Weighted clusters for the transverse-field Ising antiferromagnet on a 2/9-depleted kagome lattice, J = (1, 0.5, 0.6), h = 0.6

Spins 1/2 with Pauli matrices X, Y, Z sit on an infinite kagome lattice with 2/9 of its sites removed. Its 2D cell has seven sites (A, B1 to B4, C1, C2), and C1(0,1) is C1 shifted by (0,1) cells. Each cell's ten bonds form three symmetry classes:
class 1, J₁ = 1: A–B1, A–B2, A–B3, A–B4 (making four-arm stars)
class 2, J₂ = 0.5: B1–C1, B2–C2, B3–C1(0,1), B4–C2(1,−1) (making three-site paths)
class 3, J₃ = 0.6: B1–B2, B3–B4 (making dimers)
H = Σ J ZᵢZⱼ − h Σ Xᵢ counts each bond once, with h = 0.6. Bound the ground-state energy per site, e.

Bounds are rounded outwards (lower ones down, upper ones up). Unless stated otherwise, gaps and percentages come from the printed numbers.

Let z₁, z₂, z₃ be the means of ⟨ZZ⟩ over each class and x(A), x(B), x(C) those of ⟨X⟩ over each letter's sites. Then e = (4/7)z₁ + (2/7)z₂ + (6/35)z₃ − (3/35)x(A) − (12/35)x(B) − (6/35)x(C). A site's X term anticommutes with its half of its bonds, of norm 2 at an A site, 1.05 at a B site and 0.5 at a C site. Their squares add, so e ≥ −(1/7)√(0.6² + 2²) − (4/7)√(0.6² + 1.05²) − (2/7)√(0.6² + 0.5²) ≥ −1.2125.

Any state bounds e from above. These repeat a unit along the given cell vectors, perhaps with commuting or disjoint gates on top, so that interval arithmetic can evaluate them on the infinite lattice.
optimized unit | repeated by | e ≤
seven unentangled spins | (1,0) (0,1) | −0.8477
seven spins with 10 commuting gates exp(−iθSᶻSᶻ), one a bond, in local axes | (1,0) (0,1) | −0.8572
one 14-site cluster | (1,1) (1,−1) | −0.8556
one 14-site cluster joined by two 4-site gates | (1,0) (1,−2) | −0.8589

For Anderson's cluster bound, spread one cell's total couplings, 4 for z₁, 2 for z₂, 1.2 for z₃, −0.6 for x(A), −2.4 for x(B) and −1.2 for x(C), over the matching terms in a cluster, to make an operator W. Averaged over its symmetry copies, ⟨W⟩ = 7e in the ground state, so e ≥ λ/7 for its lowest eigenvalue λ. The weights can be tuned, and other terms added with weights that cancel over equivalent places, since neither changes that average. These are five of 38 clusters tried with tuned weights, each the best trade-off of bound and simplicity in its size range, except IV, picked as a weaker contrast:
I, B1 with its three neighbours and two further sites: B1, A, B2, C1, B3(0,−1), A(0,−1)
II, B1 with its three neighbours and four further sites: B1, A, B2, C1, B4, B3, B3(0,−1), A(0,−1)
III, a class-1 bond with its four neighbours and five further sites: A, B1, B2, B4, B3, C1, C2(1,−1), C2, C1(0,1), B3(0,−1), B1(0,1)
IV, a triangle with two of its four neighbours and six further sites: A, B1, B2, C1, C2, B3(0,−1), B4(−1,1), A(0,−1), A(−1,1), B4(0,−1), B3(−1,1)
V, A with its four neighbours and eight further sites: A, B1, B2, B3, B4, C1, C2, C1(0,1), C2(1,−1), B1(0,1), B3(0,−1), B2(1,−1), B4(−1,1)

The table has certified lower bounds on e, with the number of free weights in brackets. The gap is from a row's best bound to the best trial state's energy, relative to that energy's magnitude, 0.8589.
cluster | sites | bonds by class | equal weights | tuned weights | added pair terms | added three-site terms | gap | seconds
I | 6 | 3+2+1 | −0.9099 | −0.8709 (6) | −0.8699 (18) | −0.8698 (52) | 1.3% | 0.4
II | 8 | 5+2+2 | −0.9029 | −0.8642 (11) | −0.8620 (35) | −0.8617 (115) | 0.33% | 7
III | 11 | 4+6+2 | −0.8791 | −0.8624 (6) | −0.8617 (30) | not run | 0.33% | 1
IV | 11 | 6+4+3 | −0.8775 | −0.8665 (7) | −0.8665 (30) | not run | 0.88% | 2
V | 13 | 4+8+2 | −0.8861 | −0.8609 (2) | −0.8609 (4) | not run | 0.23% | 9
On V, tuned weights close 93% of the gap from −0.8861 and added pair terms none. The 8 sites of II beat the 11 of IV by 0.0048.

Number the sites of II from 1 to 8. Each row's terms share its weight evenly.
for | terms | equal weight | mean in a ground state of that W | tuned weight
z₁ | 1–2 | 0.8 | −0.746 | 1.77
z₁ | 2–3 | 0.8 | −0.420 | 0.82
z₁ | 2–5 | 0.8 | −0.525 | 0.6
z₁ | 2–6 | 0.8 | −0.525 | 0.6
z₁ | 7–8 | 0.8 | −0.838 | 0.21
z₂ | 1–4 | 1 | −0.738 | 1.24
z₂ | 4–7 | 1 | −0.749 | 0.76
z₃ | 1–3 | 0.6 | 0.224 | 0.78
z₃ | 5–6 | 0.6 | 0.133 | 0.42
x(A) | 2 | −0.3 | 0.369 | −0.6
x(A) | 8 | −0.3 | 0.492 | 0
x(B) | 1 | −0.48 | 0.478 | −1.5
x(B) | 3 | −0.48 | 0.890 | −0.1
x(B) | 5 | −0.48 | 0.816 | −0.14
x(B) | 6 | −0.48 | 0.816 | −0.13
x(B) | 7 | −0.48 | 0.408 | −0.53
x(C) | 4 | −1.2 | 0.591 | −1.2
Equal weights let z₁ be −0.838 on 7–8 but −0.420 on the equivalent 2–3. Tuning gives these two terms the weights 0.21 and 0.82, and both means become −0.710 in a mixture of the tuned W's lowest states. With these rounded weights, interval Cholesky factorization proves W ≥ −6.0493, so e ≥ −0.8642.

That optimum still tells apart operators that the lattice makes equivalent. Added terms equalize the sets (a) and (b) in turn, each the best of up to four tried, using five of the 24 further free weights.
set | added terms | mean just before its turn | weight
(a) | Y₁Y₃ | 0.093 | −0.14
(a) | Y₅Y₆ | 0.161 | 0.14
(b) | Y₁Y₂ | 0.147 | 0.073
(b) | Y₂Y₃ | 0.101 | −0.123
(b) | Y₂Y₅ | 0.130 | 0.028
(b) | Y₂Y₆ | 0.130 | 0.028
(b) | Y₇Y₈ | 0.122 | −0.006
The 17 earlier weights are now 1.67, 0.409, 0.861, 0.861, 0.199, 1.263, 0.737, 0.454, 0.746, −0.602, 0.002, −1.651, 0, −0.121, −0.121, −0.507, −1.2. With this rounding, W ≥ −6.0409, so e ≥ −0.8630, a gain of 0.0012. With unrounded weights, the two steps bring 69% and 31% of the gain. The table's −0.8620 comes from a separate certificate, with all 35 free weights tuned to seven decimals.

The best lower bound is the table's entry for V with tuned weights, whose certificate isn't printed. So −0.8609 ≤ e ≤ −0.8589. Diagonalizing 14 sites with periods (1,0) (1,−2) gives an uncertified −0.8599.

Retuning cluster III, without added terms, at other values of h gives these bounds, beside some of its uncertified means:
h | e ≥ | x(A) | x(B) | x(C)
0 | −0.6858 | 0.00 | 0.00 | 0.00
0.2 | −0.7050 | 0.05 | 0.22 | 0.21
0.4 | −0.7632 | 0.13 | 0.43 | 0.44
0.8 | −1.0006 | 0.52 | 0.79 | 0.84
1 | −1.1638 | 0.68 | 0.87 | 0.91
1.4 | −1.5221 | 0.82 | 0.93 | 0.96
Used as a trial state at another h, the original ground state has energy e + (−(1/7)x(A) − (4/7)x(B) − (2/7)x(C))(h − 0.6), which can't be below that row's bound. Since e ≤ −0.8589, h = 0.8 gives (1/7)x(A) + (4/7)x(B) + (2/7)x(C) ≤ (−1.0006 + 0.8589)/(−0.2) ≤ 0.709 and h = 0.4 gives (1/7)x(A) + (4/7)x(B) + (2/7)x(C) ≥ (−0.7632 + 0.8589)/0.2 ≥ 0.478.